Testing a 2-RDM bound against second-order perturbation theory: the valence electrons of Be₂ at 3.65 Å

Be₂, with its nuclei 3.65 Å apart along z. We keep 4 electrons in 8 localized RHF/cc-pVTZ orbitals, and freeze the other 4. Filled in the mean field: 1 = s(Be2), 2 = s(Be1). Empty: 3 = pz(Be2), 4 = px(Be1), 5 = py(Be1), 6 = px(Be2), 7 = py(Be2), 8 = pz(Be1).

H = Σ h_pq E_pq + ½ Σ (pq|rs)(E_pq E_rs − δ_qr E_ps), where E_pq = a_p†a_q + b_p†b_q, and a and b annihilate up and down electrons. Our bounds are for this finite model, defined by these rounded integrals, with h_pq = h_qp, (pq|rs) = (qp|rs) = (rs|pq) and all others zero. Repulsion integrals under 3 were replaced by their mean field. All energies are in millihartree.
h11 = −943, h22 = −943, h33 = −805, h44 = −791, h55 = −791, h66 = −791, h77 = −791, h88 = −805, h12 = −23, h13 = 60, h18 = −6, h23 = 6, h28 = −60, h38 = 25, h46 = −16, h57 = −16
(11|11) = 342, (11|22) = 145, (11|33) = 343, (11|44) = 140, (11|55) = 140, (11|66) = 340, (11|77) = 340, (11|88) = 154, (22|22) = 342, (22|33) = 154, (22|44) = 340, (22|55) = 340, (22|66) = 140, (22|77) = 140, (22|88) = 343, (33|33) = 371, (33|44) = 148, (33|55) = 148, (33|66) = 329, (33|77) = 329, (33|88) = 164, (44|44) = 365, (44|55) = 326, (44|66) = 136, (44|77) = 135, (44|88) = 329, (55|55) = 365, (55|66) = 135, (55|77) = 136, (55|88) = 329, (66|66) = 365, (66|77) = 326, (66|88) = 148, (77|77) = 365, (77|88) = 148, (88|88) = 371
(13|13) = 73, (16|16) = 73, (17|17) = 73, (18|18) = 6, (23|23) = 6, (24|24) = 73, (25|25) = 73, (28|28) = 73, (36|36) = 20, (37|37) = 20, (38|38) = 3, (45|45) = 19, (48|48) = 20, (58|58) = 20, (67|67) = 19
(11|13) = −4, (11|18) = −25, (11|23) = −20, (11|28) = 28, (11|38) = 5, (22|13) = −28, (22|18) = 20, (22|23) = 25, (22|28) = 4, (22|38) = 5, (33|12) = 3, (33|13) = −3, (33|18) = −23, (33|23) = −22, (33|28) = 32, (33|38) = 6, (44|13) = −26, (44|18) = 19, (44|23) = 26, (44|28) = 4, (44|38) = 6, (55|13) = −26, (55|18) = 19, (55|23) = 26, (55|28) = 4, (55|38) = 6, (66|13) = −4, (66|18) = −26, (66|23) = −19, (66|28) = 26, (66|38) = 6, (77|13) = −4, (77|18) = −26, (77|23) = −19, (77|28) = 26, (77|38) = 6, (88|12) = 3, (88|13) = −32, (88|18) = 22, (88|23) = 23, (88|28) = 3, (88|38) = 6
(12|13) = −9, (12|28) = 9, (13|18) = −3, (13|28) = −9, (13|38) = −6, (16|24) = 7, (16|48) = 3, (16|68) = −10, (17|25) = 7, (17|58) = 3, (17|78) = −10, (18|23) = 4, (23|28) = −3, (24|34) = 10, (24|36) = −3, (25|35) = 10, (25|37) = −3, (28|38) = 6

To see why a bound on the energy E of the lowest singlet is loose, we weaken the correlation. Let F = Σ ε_p n_p, where ε is the diagonal of the Fock matrix, and replace H by F + λ(H − F). Does the bound get the energy right to second order in λ, and which conditions make it do so? The variational 2-RDM (two-electron reduced density matrix) lower bound, or bootstrap, is a semidefinite program. Its unknowns are the one- and two-body moments (expectation values), and it minimizes ⟨H⟩ under conditions that the true state meets. The moments that it finds, the minimizer, need not be those of any state. They can be taken real, and averaged over spin rotations and the changes of orbitals' signs that leave H unchanged. We start with the sum rules ⟨N⟩ = 4, ⟨E_pq N⟩ = 4⟨E_pq⟩ and ⟨S²⟩ = 0, and with ⟨O†O⟩ ≥ 0 for every O that removes two electrons (the P condition), adds two (Q) or moves one (G). At each step we try further conditions, shortlist them by their results, and from that list keep the cheapest that gains at least nine tenths as much as the best, as λ → 0 when we aim at weak coupling and otherwise at λ = 1.

For orbital 1, say, α1 = a1†a1, β1 = b1†b1, α1′ = 1 − α1, n1 = E11, m1 = 2 − n1, S1 is its spin, and z1, s1 and d1 project on zero, single and double occupation. A configuration lists the number of electrons in each orbital. The upper bound comes from a trial state, here the lowest singlet eigenvector, at −2591.844. Its main configurations, with their weights rounded down, are 22000000 81.3%, 20020000 2.9%, 20002000 2.9%, 02000200 2.9%, 02000020 2.9%, 02200000 2.7%. Numbers are computed in floating point unless they are called proved. Proved bounds are rounded outwards. Unproved energies and gains can be off by 1 in their last digit, as we round them so that they add up. Working uses the printed numbers, an expectation value given without working uses the unrounded moments, and a 0 may be a small number rounded.

The ε_p = h_pp + Σ_i [2(pp|ii) − (pi|pi)], summed over filled i, are −311, −311, 110, 96, 96, 96, 96 and 110. The mean-field determinant has ⟨H⟩ = −2508.
Second-order perturbation theory lowers the energy by λ² times the sum over excitations of a squared matrix element divided by the rise in F. That is 73²/814 ≈ 6.55 for 11→66, 73²/814 ≈ 6.55 for 11→77, 73²/814 ≈ 6.55 for 22→44, 73²/814 ≈ 6.55 for 22→55, 73²/842 ≈ 6.33 for 11→33, 73²/842 ≈ 6.33 for 22→88, 4(9² − (−9)·4 + 4²)/842 ≈ 0.63 for 12→38, 4·7²/814 ≈ 0.24 for 12→46 and 0.37 for the rest, which add up to 40.10.

At λ = 1, ½ and ¼, the lowest singlet's energy less the determinant's, divided by λ², is −83.844, −55.239 and −46.554. The gaps that P, Q and G leave, divided by λ², are 1.329, 0.731 and 0.548. Their limit as λ → 0 comes from another semidefinite program, for the first- and second-order changes in the moments, and is 0.483. It isn't zero, so P, Q and G get even the second-order energy wrong.

Step 1. We aim at weak coupling, and look at λ = ¼, with the lowest eigenvector there as the trial state. We show a few of the moments, rounded, in units of 10⁻⁵. We mostly pick ones that differ a lot from the trial state's, or that a test below depends on.
moment | meaning | trial state | minimizer
d3 | pz(Be2) doubly occupied | 63 | 67
d8 | pz(Be1) doubly occupied | 63 | 67
m1m2 | holes in s(Be2) times holes in s(Be1) | 11 | 149
m1n8 | holes in s(Be2) times electrons in pz(Be1) | 8 | 79
S2·S3 | spin correlation of s(Be1) and pz(Be2) | −2 | −3
E12E83 | electrons from s(Be1) to s(Be2) and from pz(Be2) to pz(Be1) | 13 | −33
E81E32 | electrons from s(Be2) to pz(Be1) and from s(Be1) to pz(Be2) | −1138 | −2039
Against the trial state, the minimizer changes the terms of H that move no electrons by +0.038. Among the others, it saves most on moving two electrons from s(Be2) and s(Be1) to pz(Be2) and pz(Be1) (−0.018), then a pair from s(Be2) to pz(Be2) (−0.013), then a pair from s(Be1) to pz(Be1) (−0.013).
With K = n3 + n4 + n5 + n6 + n7 + n8 electrons excited, ⟨K(K − 1)⟩/⟨K⟩ would be 1 for double excitations alone. It is 1.00 in the trial state and 1.34 in the minimizer, whose excitations come in larger bunches.

To leading order, a double excitation's probability is the square of its amplitude, the moment that moves two electrons from given filled to given empty spin orbitals. So the sum of those squares, divided by half the number of excited electrons, should be at most 1 to that order. It is 0.998 in the trial state and 1.021 in the minimizer, which gets more amplitude than it pays for in excited electrons.

To find the numbered tests, we scan thousands of simple inequalities at the minimizer, and pick a few that it breaks, favouring short ones with a large estimated gain.

Erdahl's T2 condition is ⟨O†O + OO†⟩ ≥ 0 for any sum O of products of a creator followed by two annihilators. The three-body terms cancel.
(1) This tests the amplitude for moving two electrons from s(Be1) and pz(Be2) to s(Be2) and pz(Be1) with the T2 operators u = b8†b2a8, v = a3†a1a8 and w = b3†b1a8, writing (u,v) for ⟨u†v + vu†⟩.
(u,u) = ⟨β2α8β8′ + β2′α8′β8⟩ = ⟨½ n8 − d8 − ⅔ S2·S8⟩ = ½(138) − 67 − ⅔(−2) ≈ 3.3
(v,v) = ⟨α1α3′α8 + α1′α3α8′⟩ = ⟨½ n8 + ¼ m1n3 − ¼ m1n8 − ¼ n3n8 − ⅓ S1·S3 + ⅓ S1·S8 − ⅓ S3·S8⟩ = ½(138) + ¼(273) − ¼(79) − ¼(14) − ⅓(−2) + ⅓(−3) − ⅓(1) ≈ 113
(w,w) = ⟨β1β3′α8 + β1′β3α8′⟩ = ⟨½ n8 + ¼ m1n3 − ¼ m1n8 − ¼ n3n8 − ⅓ S1·S3 − ⅓ S1·S8 + ⅓ S3·S8⟩ = ½(138) + ¼(273) − ¼(79) − ¼(14) − ⅓(−2) − ⅓(−3) + ⅓(1) = 116
(u,v) = ⟨a1†b8†b2a3⟩ = ⟨⅙ E12E83 + ⅓ E82E13⟩ = ⅙(−33) + ⅓(−71) ≈ −29.2
(u,w) = ⟨−b1†b8†b3b2⟩ = ⟨−⅙ E12E83 + ⅙ E82E13⟩ = −⅙(−33) + ⅙(−71) ≈ −6.3
(v,w) = ⟨a1†b3†b1a3⟩ = ⟨−⅔ S1·S3⟩ = −⅔(−2) ≈ 1.3
For O = 17u + 4v + w, (O,O) = 289(3.3) + 16(113) + 116 + 136(−29.2) + 34(−6.3) + 8(1.3) ≈ −1297, which is impossible. The trial state gives 433. Mixing in 1297/1730 ≈ 75% of the trial state would repair it, so alone it can close at most that much of the gap.

(2) W = 3 S1·S3 + 2 S2·S3 vanishes unless pz(Be2) has an unpaired electron. If only orbital 1 has one too, W ≥ −9/4, and if only 2 has, W ≥ −3/2. If both have, W is 5/4 in the quartet and −5/4 ± ½√7 in the doublets. So, rounding down, W ≥ −(21/8) s3.
⟨(21/8) s3 + 3 S1·S3 + 2 S2·S3⟩ = (21/8)(3) + 3(−2) + 2(−3) ≈ −4.1, which is impossible. The trial state gives 2.4.

T1 is like T2, but for products of three annihilators. T2′ extends T2 by letting each of its two squares add its own single annihilators, on any of the same orbitals, to O. Braces limit O to some orbitals. Three sets in braces give the orbitals for each of O's three factors. Doublet or quartet limits O to that spin.
A condition's cost is its number of Lagrange multipliers: one for an equation or inequality, and r(r + 1)/2 for each spin block with r rows, which makes 6304 for P, Q and G.
Several candidates are chosen in advance, with each factor on all the filled or all the empty orbitals. They include two blocks of T2′ that we already expect, together, to get the second order right. To search for good orbitals for another condition, we estimate the gains of many choices at the λ that we look at, solve with up to three of the most promising, and list the best at that λ. Other candidates may just take the orbitals of a numbered test. In all we solve with 14 conditions, and list 12.
condition | cost | gap/λ² at 1 | at ½ | at ¼ | as λ → 0
(1) alone | 1 | 1.312 | 0.579 | 0.373 | 0.322
T1 on {1,2}{1,2}{3,4,5,6,7,8} | 321 | 1.329 | 0.731 | 0.548 | 0.483
(2) for every choice of orbitals | 336 | 1.329 | 0.723 | 0.535 | 0.458
T1 on {1,2,4,5}{1,2,4,5}{2,4,5,8} | 721 | 1.320 | 0.707 | 0.523 | 0.475
quartet T2 on {1,3,6,8}†{1,3,6,8}{2,3,6,8} | 820 | 0.904 | 0.241 | 0.126 | 0.083
T2′ on {3,4,5,6,7,8}†{1,2}{1,2} | 841 | 1.168 | 0.312 | 0.102 | 0.000
T2 on {1,2}†{1,2}{3,4,5,6,7,8} | 1476 | 1.326 | 0.715 | 0.521 | 0.458
T2′ on {1,2,3,8} | 2928 | 0.604 | 0.108 | 0.026 | 0.000
T2 on {1,2}†{3,4,5,6,7,8}{3,4,5,6,7,8} | 3093 | 1.329 | 0.731 | 0.548 | 0.483
T2′ on {1,2}†{3,4,5,6,7,8}{3,4,5,6,7,8} | 4381 | 1.140 | 0.345 | 0.126 | 0.005
T2′ on {1,2}†{3,4,5,6,7,8}{3,4,5,6,7,8} plus T2′ on {3,4,5,6,7,8}†{1,2}{1,2} | 5222 | 1.118 | 0.305 | 0.100 | 0.000
doublet T1 | 14196 | 1.251 | 0.467 | 0.290 | 0.314
The cheapest that gets the second order right, to these digits, is T2′ on {3,4,5,6,7,8}†{1,2}{1,2}. We keep T2′ on {3,4,5,6,7,8}†{1,2}{1,2}.

Step 2. We aim at full strength, and look at λ = 1. The unit is now 10⁻⁴.
moment | meaning | trial state | minimizer
m1m2 | holes in s(Be2) times holes in s(Be1) | 400 | 1304
m1n8 | holes in s(Be2) times electrons in pz(Be1) | 154 | 625
S1·S2 | spin correlation of s(Be2) and s(Be1) | −1 | −42
E81 | an electron from s(Be2) to pz(Be1) | −245 | −104
E82E21 | electrons from s(Be1) to pz(Be1) and from s(Be2) to s(Be1) | −23 | −83
Against the trial state, the minimizer changes the terms of H that move no electrons by +1.86. Among the others, it saves most on moving an electron from s(Be2) to pz(Be1) (−0.56), then an electron from s(Be1) to pz(Be2) (−0.56), then two electrons from s(Be2) and s(Be1) to pz(Be2) and pz(Be1) (−0.51).
⟨K(K − 1)⟩/⟨K⟩ is 1.61, against 1.19 in the trial state.

(3) This tests the amplitude for moving two electrons from s(Be1) and pz(Be2) to s(Be2) and pz(Be1) with the T2 operators u = b2†a1a2, v = b1†a1a8 and w = b8†a2a3.
(u,u) = ⟨α1α2β2′ + α1′α2′β2⟩ = ⟨½ m2 − z2 + ⅔ S1·S2⟩ = ½(2006) − 966 + ⅔(−42) = 9
(v,v) = ⟨α1β1′α8 + α1′β1α8′⟩ = ⟨½ m1 − z1 + ⅔ S1·S8⟩ = ½(2006) − 966 + ⅔(−9) = 31
(w,w) = ⟨α2α3β8′ + α2′α3′β8⟩ = ⟨½ n3 − ¼ m2n3 + ¼ m2n8 − ¼ n3n8 + ⅓ S2·S3 + ⅓ S2·S8 + ⅓ S3·S8⟩ = ½(664) − ¼(625) + ¼(1302) − ¼(70) + ⅓(−9) + ⅓(−2) + ⅓(−19) ≈ 474
(u,v) = ⟨−a8†b2†b1a2⟩ = ⟨⅙ E81m2 − ⅓ E82E21⟩ = ⅙(−14) − ⅓(−83) ≈ 25.3
(u,w) = ⟨a1†b8†b2a3⟩ = ⟨⅙ E12E83 + ⅓ E82E13⟩ = ⅙(−146) + ⅓(−214) ≈ −96
(v,w) = 0
For O = 5u − 2v + w, (O,O) = 25(9) + 4(31) + 474 − 20(25.3) + 10(−96) − 4(0) = −643, which is impossible. The trial state gives 255.

We can ask that a few orbitals have a positive reduced density matrix, with only the electron numbers and spins that the other orbitals can complete. Its higher moments are new unknowns, shared with any other condition on those orbitals.
condition | cost | gap/λ² at 1 | at ½ | at ¼ | as λ → 0
T2 on {1,2,8}†{1,3}{2,8} | 378 | 1.107 | 0.271 | 0.080 | 0.000
density matrices of {1,2,3,8} and {2,3,4,5} | 1014 | 0.462 | 0.087 | 0.017 | 0.000
quartet T1 | 1596 | 1.168 | 0.312 | 0.102 | 0.000
T1 on {1,2,3,4,5,8} | 2695 | 1.152 | 0.295 | 0.094 | 0.000
T1 on {1,2}{3,4,5,6,7,8}{3,4,5,6,7,8} | 3093 | 1.168 | 0.312 | 0.102 | 0.000
T2′ on {1,2}†{3,4,5,6,7,8}{3,4,5,6,7,8} | 4381 | 1.118 | 0.305 | 0.100 | 0.000
We keep the density matrices of {1,2,3,8} and {2,3,4,5}.

Step 3. We aim at full strength, and look at λ = 1.
moment | meaning | trial state | minimizer
d7 | py(Be2) doubly occupied | 328 | 332
z1 | s(Be2) empty | 965 | 951
m1n4 | holes in s(Be2) times electrons in px(Be1) | 136 | 89
S1·S2 | spin correlation of s(Be2) and s(Be1) | −1 | −37
E41E62 | electrons from s(Be2) to px(Be1) and from s(Be1) to px(Be2) | 205 | 499
Against the trial state, the minimizer changes the terms of H that move no electrons by +0.62. Among the others, it saves most on moving two electrons from s(Be2) and s(Be1) to px(Be1) and px(Be2) (−0.16), then two electrons from s(Be2) and s(Be1) to py(Be1) and py(Be2) (−0.16), then a pair from s(Be1) to pz(Be2) (−0.11).

(4) This tests the amplitude for moving two electrons from s(Be2) and py(Be1) to s(Be1) and py(Be2) with the T2 operators u = b7†a1a7, v = b5†a1a5 and w = b5†a2a7.
(u,u) = ⟨α1α7β7′ + α1′α7′β7⟩ = ⟨½ n7 − d7 + ⅔ S1·S7⟩ = ½(670) − 332 + ⅔(−2) ≈ 1.7
(v,v) = ⟨α1α5β5′ + α1′α5′β5⟩ = ⟨½ n5 − d5 + ⅔ S1·S5⟩ = ½(669) − 331 + ⅔(0) = 3.5
(w,w) = ⟨α2β5′α7 + α2′β5α7′⟩ = ⟨½ n7 + ¼ m2n5 − ¼ m2n7 − ¼ n5n7 + ⅓ S2·S5 + ⅓ S2·S7 + ⅓ S5·S7⟩ = ½(670) + ¼(1330) − ¼(91) − ¼(18) + ⅓(−2) + ⅓(−1) + ⅓(−4) ≈ 638
(u,v) = ⟨−a5†b7†b5a7⟩ = ⟨⅔ S5·S7⟩ = ⅔(−4) ≈ −2.7
(u,w) = ⟨−a2†b7†b5a1⟩ = ⟨−⅓ E21E75 − ⅙ E71E25⟩ = −⅓(43) − ⅙(144) ≈ −38
(v,w) = ⟨a2†a7†a5a1⟩ = ⟨⅙ E21E75 − ⅙ E71E25⟩ = ⅙(43) − ⅙(144) ≈ −16.8
For O = 13u + 9v + w, (O,O) = 169(1.7) + 81(3.5) + 638 + 234(−2.7) + 26(−38) + 18(−16.8) ≈ −713, which is impossible. The trial state gives 180.

(5) An odd number of electrons in pz(Be2), px(Be2) and py(Be2) leaves a net spin. With Y = 2 m1 − n3 − n6 − n7 − 1 and T = S3 − S6 − S7, Y + 2Tz is odd, so its square is at least 1, and averaging over rotations gives 3Y² + 4T² ≥ 3.
⟨Y²⟩ = ⟨1 + 3 n3 + 3 n6 + 3 n7 + 8 z1 + 2 d3 + 2 d6 + 2 d7 − 4 m1n3 − 4 m1n6 − 4 m1n7 + 2 n3n6 + 2 n3n7 + 2 n6n7⟩ = 9919
⟨T²⟩ = ⟨¾ s3 + ¾ s6 + ¾ s7 − 2 S3·S6 − 2 S3·S7 + 2 S6·S7⟩ = 35
⟨3Y² + 4T² − 3⟩ = 3(9919) + 4(35) − 30000 = −103, which is impossible. The trial state gives 316.

We solve with 7 conditions, and list 6.
condition | cost | gap/λ² at 1 | at ½ | at ¼ | as λ → 0
density matrix of {1,3,6,7} | 507 | 0.433 | 0.059 | 0.014 | 0.000
T2 on {1,2}†{1,2}{3,4,5,6,7,8} | 1476 | 0.462 | 0.087 | 0.017 | 0.000
T2 on {1,2,5,7} | 2380 | 0.441 | 0.084 | 0.016 | 0.000
T1 on {1,2}{3,4,5,6,7,8}{3,4,5,6,7,8} | 3093 | 0.462 | 0.087 | 0.017 | 0.000
quartet T2 on {1,2,3,6,7,8} | 4095 | 0.405 | 0.080 | 0.014 | 0.000
T2 on {4,5,6,7}†{1,2,4,5}{1,2,6,7} | 7706 | 0.414 | 0.083 | 0.016 | 0.000
We keep quartet T2 on {1,2,3,6,7,8}.

Step 4. We aim at full strength, and look at λ = 1.
moment | meaning | trial state | minimizer
d6 | px(Be2) doubly occupied | 328 | 331
m2n6 | holes in s(Be1) times electrons in px(Be2) | 136 | 91
S1·S2 | spin correlation of s(Be2) and s(Be1) | −1 | −35
S4·S6 | spin correlation of px(Be1) and px(Be2) | −1 | −4
E41E62 | electrons from s(Be2) to px(Be1) and from s(Be1) to px(Be2) | 205 | 492
Against the trial state, the minimizer changes the terms of H that move no electrons by +0.58. Among the others, it saves most on moving two electrons from s(Be2) and s(Be1) to px(Be1) and px(Be2) (−0.13), then two electrons from s(Be2) and s(Be1) to py(Be1) and py(Be2) (−0.13), then a pair from s(Be1) to pz(Be2) (−0.11).

(6) This tests the amplitude for moving two electrons from s(Be2) and px(Be1) to s(Be1) and px(Be2) with the T2 operators u = b6†a1a6, v = b4†a1a4 and w = b4†a2a6.
(u,u) = ⟨α1α6β6′ + α1′α6′β6⟩ = ⟨½ n6 − d6 + ⅔ S1·S6⟩ = ½(668) − 331 + ⅔(−2) ≈ 1.7
(v,v) = ⟨α1α4β4′ + α1′α4′β4⟩ = ⟨½ n4 − d4 + ⅔ S1·S4⟩ = ½(670) − 331 + ⅔(−1) ≈ 3.3
(w,w) = ⟨α2β4′α6 + α2′β4α6′⟩ = ⟨½ n6 + ¼ m2n4 − ¼ m2n6 − ¼ n4n6 + ⅓ S2·S4 + ⅓ S2·S6 + ⅓ S4·S6⟩ = ½(668) + ¼(1331) − ¼(91) − ¼(21) + ⅓(−1) + ⅓(0) + ⅓(−4) ≈ 637
(u,v) = ⟨−a4†b6†b4a6⟩ = ⟨⅔ S4·S6⟩ = ⅔(−4) ≈ −2.7
(u,w) = ⟨−a2†b6†b4a1⟩ = ⟨−⅓ E21E64 − ⅙ E61E24⟩ = −⅓(49) − ⅙(137) ≈ −39
(v,w) = ⟨a2†a6†a4a1⟩ = ⟨⅙ E21E64 − ⅙ E61E24⟩ = ⅙(49) − ⅙(137) ≈ −14.7
For O = 13u + 9v + w, (O,O) = 169(1.7) + 81(3.3) + 637 + 234(−2.7) + 26(−39) + 18(−14.7) ≈ −719, which is impossible. The trial state gives 180.

condition | cost | gap/λ² at 1 | at ½ | at ¼ | as λ → 0
(6) with any coefficients | 6 | 0.401 | 0.080 | 0.014 | 0.000
T2 on {1,2}†{1,2}{3,4,5,6,7,8} | 1476 | 0.405 | 0.080 | 0.014 | 0.000
quartet T1 | 1596 | 0.405 | 0.080 | 0.014 | 0.000
T1 on {1,2}{3,4,5,6,7,8}{3,4,5,6,7,8} | 3093 | 0.405 | 0.080 | 0.014 | 0.000
T2 on {2,4,5,6,7}†{1,2,4,5}{1,2,6,7} | 12015 | 0.356 | 0.073 | 0.013 | 0.000
T2′ on {1,3,6,7,8}†{1,2,5}{1,2,3,5,6,7} | 13005 | 0.345 | 0.072 | 0.013 | 0.000
T2 on {3,4,5,6,7,8}†{1,2}{3,4,5,6,7,8} | 13068 | 0.370 | 0.079 | 0.014 | 0.000
We keep T2′ on {1,3,6,7,8}†{1,2,5}{1,2,3,5,6,7}.

At λ = 1 the gap is now 0.345, and the error in the second-order energy has gone from 0.483 to 0.000. Leaving out each addition in turn would lose 0.003, 0.228, 0.042 and 0.060 at λ = 1. For comparison, P, Q and G would leave 1.251 with all of T1 at a cost of 15792, or 0.037 with all of T2′ at a cost of 164856.

For the conditions that we kept, the Lagrange multipliers write H as a constant plus terms with nonnegative expectation values (a sum-of-squares certificate, too long to print). Rounding them and the trial state, checking in exact arithmetic and rounding the result outwards proves −2592.190 ≤ E ≤ −2591.843.
Evaluating the certificate in the trial state shows where the remaining gap is, rounded so as to add up: 0.032 in P, 0.195 in G, 0.011 in T2′ on {3,4,5,6,7,8}†{1,2}{1,2}, 0.042 in the density matrices of {1,2,3,8} and {2,3,4,5}, 0.024 in quartet T2 on {1,2,3,6,7,8} and 0.041 in T2′ on {1,3,6,7,8}†{1,2,5}{1,2,3,5,6,7}. The other condition has under 0.001.